Weighted clusters for the spin-1/2 Heisenberg model on a four-coordinated tetragonal net, J = (1, 0.3)

Spins 1/2 sit on an infinite four-coordinated tetragonal net. Its 3D cell has four sites (A1 to A4), and A4(0,0,−1) is A4 shifted by (0,0,−1) cells. Each cell's eight bonds form two symmetry classes:
class 1, J₁ = 1: A1–A2, A1–A4(0,0,−1), A2–A3, A3–A4 (making chains)
class 2, J₂ = 0.3: A1–A3(−1,0,1), A1–A3(−1,0,−1), A2–A4(0,1,1), A2–A4(0,1,−1) (making chains)
H = Σ J Sᵢ·Sⱼ counts each bond once, with ħ = 1. Bound the ground-state energy per site, e.

Bounds are rounded outwards (lower ones down, upper ones up). Unless stated otherwise, gaps and percentages come from the printed numbers.

Let c₁, c₂ be the means of ⟨S·S⟩ over each class. Then e = c₁ + 0.3 c₂. Adding angular momenta shows 2c₁ ≥ −1 on a two-arm star (A1, A2, A4(0,0,−1)) and 2c₁ + c₂ ≥ −5/4 on a three-arm star (A1, A2, A4(0,0,−1), A3(−1,0,1)). Multiplying by 0.2 and 0.3 and summing gives e ≥ −0.5750.

Any state bounds e from above. These repeat a unit along the given cell vectors, perhaps with commuting or disjoint gates on top, so that interval arithmetic can evaluate them on the infinite lattice.
optimized unit | repeated by | e ≤
eight unentangled spins | (1,1,0) (1,−1,−1) (0,0,1) | −0.325 + 10⁻⁶
eight spins with 16 commuting gates exp(−iθSᶻSᶻ), one a bond, in local axes | (1,1,0) (1,−1,−1) (0,0,1) | −0.4535
two 12-site clusters | (1,1,0) (1,−1,−1) (0,0,3) | −0.4523
two 12-site clusters joined by four 4-site gates | (1,1,0) (1,−1,0) (0,0,3) | −0.4637

For Anderson's cluster bound, spread one cell's total couplings, 4 for c₁ and 1.2 for c₂, over the matching terms in a cluster, to make an operator W. Averaged over its symmetry copies, ⟨W⟩ = 4e in the ground state, so e ≥ λ/4 for its lowest eigenvalue λ. The weights can be tuned, and other terms added with weights that cancel over equivalent places, since neither changes that average. These are five of 46 clusters tried with tuned weights, each the best trade-off of bound and simplicity in its size range, except III, picked as a weaker contrast:
I, A1 with its four neighbours: A1, A2, A4(0,0,−1), A3(−1,0,1), A3(−1,0,−1)
II, A1 with its four neighbours and two further sites: A1, A2, A4(0,0,−1), A3(−1,0,1), A3(−1,0,−1), A3, A3(0,0,−1)
III, a decagon: A1, A2, A3, A4, A1(0,0,1), A3(−1,0,0), A4(−1,0,0), A1(−1,0,1), A2(−1,0,1), A3(−1,0,1)
IV, A1 with its four neighbours and six further sites: A1, A2, A4(0,0,−1), A3(−1,0,1), A3(−1,0,−1), A3, A3(0,0,−1), A2(0,−1,0), A4(0,1,−1), A4(0,1,1), A2(0,−1,−2)
V, A1 with its four neighbours and eight further sites: A1, A2, A4(0,0,−1), A3(−1,0,1), A3(−1,0,−1), A3, A3(0,0,−1), A2(0,−1,0), A4(0,1,−1), A2(−1,0,1), A4(−1,0,−1), A2(−1,0,−1), A4(−1,0,1)

The table has certified lower bounds on e, with the number of free weights in brackets. The gap is from a row's best bound to the best trial state's energy, relative to that energy's magnitude, 0.4637.
cluster | sites | bonds by class | equal weights | tuned weights | added pair terms | added four-site terms | gap | seconds
I | 5 | 2+2 | −0.5419 | none free | none free | none free | 17% | <0.1
II | 7 | 4+2 | −0.5897 | −0.5269 (1) | −0.5265 (2) | none free | 14% | 0.1
III | 10 | 8+2 | −0.5881 | −0.5874 (1) | −0.5874 (2) | none free | 27% | 0.2
IV | 11 | 4+6 | −0.5353 | −0.5128 (3) | −0.5025 (12) | −0.5023 (108) | 8.3% | 24
V | 13 | 8+4 | −0.5376 | −0.5085 (4) | −0.5006 (13) | not run | 8.0% | 2
On V, tuned weights close 39% of the gap from −0.5376 and added pair terms 11%. The 7 sites of II beat the 10 of III by 0.0609.

Number the sites of V from 1 to 13. Each row's terms share its weight evenly.
for | terms | equal weight | mean in a ground state of that W | tuned weight
c₁ | 1–2, 1–3 | 1 | −0.338 | 2.5
c₁ | 2–6, 3–7 | 1 | −0.538 | 0.9
c₁ | 4–10, 5–11 | 1 | −0.486 | 0.3
c₁ | 4–13, 5–12 | 1 | −0.486 | 0.3
c₂ | 1–4, 1–5 | 0.6 | −0.189 | 0.9
c₂ | 2–9, 3–8 | 0.6 | −0.316 | 0.3
Equal weights let c₁ be −0.538 on 2–6 but −0.338 on the equivalent 1–2. Tuning gives these two terms the weights 0.45 and 1.3, and both means become −0.448 in a mixture of the tuned W's lowest states. For total Sᶻ = 1/2, 3/2, 5/2, 7/2, 9/2, W's lowest levels are −2.0341, −2.0341, −2.0341, −1.7819, −1.4942, and no other sector goes below the least of them. With these rounded weights, interval Cholesky factorization proves W ≥ −2.0341, so e ≥ −0.5086. The table's −0.5085 comes from a separate certificate, with the weights tuned to seven decimals.

That optimum still tells apart operators that the lattice makes equivalent. Added terms equalize the sets (a), (b) and (c) in turn, each the best of up to four tried, using five of the nine further free weights.
set | added terms | mean just before its turn | weight
(a) | S·S on 1–12, 1–13 | 0.140 | −0.24
(a) | S·S on 2–5, 3–4 | 0.155 | −0.06
(a) | S·S on 6–9, 7–8 | 0.215 | 0.3
(b) | S·S on 1–6, 1–7 | 0.215 | −0.63
(b) | S·S on 2–3 | 0.212 | 0.4
(b) | S·S on 10–13, 11–12 | 0.249 | 0.23
(c) | S·S on 2–8, 3–9 | −0.140 | 0.15
(c) | S·S on 4–6, 5–7 | −0.194 | −0.15
The six earlier weights are now 2.68, 0.73, 0.3, 0.29, 0.79, 0.41. With this rounding, W ≥ −2.0052, so e ≥ −0.5013, a gain of 0.0073. With unrounded weights, the three steps bring 60%, 26% and 14% of the gain. The table's −0.5006 comes from a separate certificate, with all 13 free weights tuned to seven decimals.

The best lower bound is the table's entry for V with added pair terms, whose certificate isn't printed. So −0.5006 ≤ e ≤ −0.4637, which is 0.1387 to 0.1756 below the unentangled state's −0.325. Quantum Monte Carlo on 768 sites at temperature 1/40 gives an uncertified −0.4717 ± 0.0001, 78% of the way from the lower bound to the upper.
uncertified mean | optimum of cluster V | best trial state | difference × coefficient in e
c₁ | −0.4436 | −0.4275 | 0.0161
c₂ | −0.1900 | −0.1209 | 0.0207
The last column adds up to 0.0368, which differs from cluster V's gap of 0.0369 owing to rounding.

Retuning cluster V, without added terms, at other values of J₂ gives these bounds, beside its uncertified means:
J₂ | e ≥ | c₁ | c₂
−0.3 | −0.5015 | −0.46 | 0.15
−0.1 | −0.4759 | −0.47 | 0.10
0.1 | −0.4768 | −0.47 | −0.12
0.5 | −0.5571 | −0.42 | −0.28
0.7 | −0.6201 | −0.38 | −0.34
1.1 | −0.7730 | −0.32 | −0.41
Used as a trial state at another J₂, the original ground state has energy e + (c₂)(J₂ − 0.3), which can't be below that row's bound. Since e ≤ −0.4637, J₂ = 1.1 gives c₂ ≥ (−0.7730 + 0.4637)/0.8 ≥ −0.387 and J₂ = −0.1 gives c₂ ≤ (−0.4759 + 0.4637)/(−0.4) ≤ 0.031.